A moment hierarchy for spins 1/2 on a decagonal prism

All 20 sites have spin s = 1/2. H = Σ J Sᵢ·Sⱼ over 30 bonds:
J = 1 on the path 1–2–…–10, the path 11–12–…–20, 1–10, 1–11, 2–12, 3–13, 4–14, 5–15, 6–16, 7–17, 8–18, 9–19, 10–20, 11–20
It has 1,048,576 states and 40 site symmetries. Enclose its ground-state energy E₀.

Bounds are rounded outwards (lower ones down, upper ones up). Gaps and percentages come from the printed bounds.

Luttinger–Tisza. The matrix J has det(x − J) = (x + 3)(x + 1)(x − 1)(x − 3)(x² + x − 1)²(x² − x − 1)²(x² + 3x + 1)²(x² − 3x + 1)². Its lowest eigenvalue is −3, so J + μ ⪰ 0 for μ = 3. Then H + ½Σ μSᵢ² is a sum of squares, and E₀ ≥ −½Σ μ s(s+1) = −½(20×3×0.75) ≥ −22.500. With s² instead, unentangled states have ⟨H⟩ ≥ −7.500.

Or split H into solvable pieces and their symmetry images, and add up the minima. S(A) sums the spins on the sites A:
  0.5 S₁·S(2,10,11) ≥ −0.5×(1/2)×(3/2 + 1) = −0.625 [20 images]
Pairs in several pieces get their full J: 2×0.5 = 1 on 1–2, 1–11 (and pairs equivalent by symmetry). So E₀ ≥ −20×0.625 = −12.5. Luttinger–Tisza's optimum would make 0.5 S₁·S(2,10,11) ≈ −1.12, below its minimum.

Singlets on 1–11, 2–12, 3–13, 4–14, 5–15, 6–16, 7–17, 8–18, 9–19, 10–20 give E₀ ≤ −10×0.75 = −7.5.

Matrix-product states of spin 0 keeping 10, 30 and 100 multiplets (1 s) certify E₀ ≤ −11.565, −11.577 and −11.577. From below, minimize ⟨H⟩ over moments that obey ⟨O†O⟩ ≥ 0 for O in a growing span of operators, and two commutator conditions that any ground state meets. Quadratics are Sᵢ·Sⱼ, Sᵢ×Sⱼ and the symmetric traceless tensors SᵢᵃSⱼᵇ. Gaps are relative to the best trial energy, −11.577:
  the identity and the 20 spins, which is Luttinger–Tisza with the best μ (11 moments, <0.1 s): E₀ ≥ −22.500, gap 94%
  + quadratics on the 30 bonds (65 moments, 0.1 s): E₀ ≥ −12.003, gap 3.7%
  + quadratics on 70 pairs within distance 2 (198 moments, 0.3 s): E₀ ≥ −11.899, gap 2.8%
  + quadratics on all 190 pairs (452 moments, 1 s): E₀ ≥ −11.698, gap 1.0%
  + ⟨[H, Sᵢ·Sⱼ×Sₖ]⟩ = 0 (452 moments, 1 s): E₀ ≥ −11.692, gap 0.99%
  + ⟨[O†, [H, O]]⟩ ≥ 0 (452 moments, 4 s): E₀ ≥ −11.644, gap 0.58%
  + Sᵢ(Sⱼ·Sₖ) and Sᵢ·Sⱼ×Sₖ on connected sites (992 moments, 6 s): E₀ ≥ −11.596, gap 0.16%
So −0.5798 ≤ E₀/20 ≤ −0.5788. Entanglement gains at least −7.5 + 11.577 = 4.077, and the enclosure's width, 0.019, is 0.47% of that.

The quadratics gain 10.802 in reaching −11.698. That bound falls to −11.814 (1% of the gain lost) without Sᵢ·Sⱼ, falls to −11.757 (under 1% of the gain lost) without Sᵢ×Sⱼ and falls to −11.707 (under 1% of the gain lost) without the tensors.

Uncertified mean ⟨Sᵢ·Sⱼ⟩ in the last relaxation (trial state in brackets), for 150 of the 190 pairs:
  distance 1: −0.355 (−0.354) on 20 pairs like 1–2, −0.450 (−0.450) on 10 pairs like 1–11
  distance 2: 0.151 (0.148) on 20 pairs like 1–3, 0.214 (0.213) on 20 pairs like 1–12
  distance 3: −0.108 (−0.104) on 20 pairs like 1–4, −0.152 (−0.149) on 20 pairs like 1–13
  distance 4: 0.085 (0.077) on 20 pairs like 1–5
  distance 5: −0.079 (−0.072) on 10 pairs like 1–6
  distance 6: 0.078 (0.070) on 10 pairs like 1–16
The pieces' gap of 8.0% arises as the trial state's unrounded correlations give 0.5 S₁·S(2,10,11) ≈ −0.58 against −0.625.

With ⟨H⟩ at most the trial energy, quadratics and commutators certify that in any ground state ⟨Sᵢ·Sⱼ⟩, averaged over the 20 pairs like 1–2, is in [−0.378, −0.343], below the unentangled limit −0.25. Likewise S(S+1) ≤ 0.6, so the total spin is 0. As no loop is frustrated, Lieb–Mattis agrees.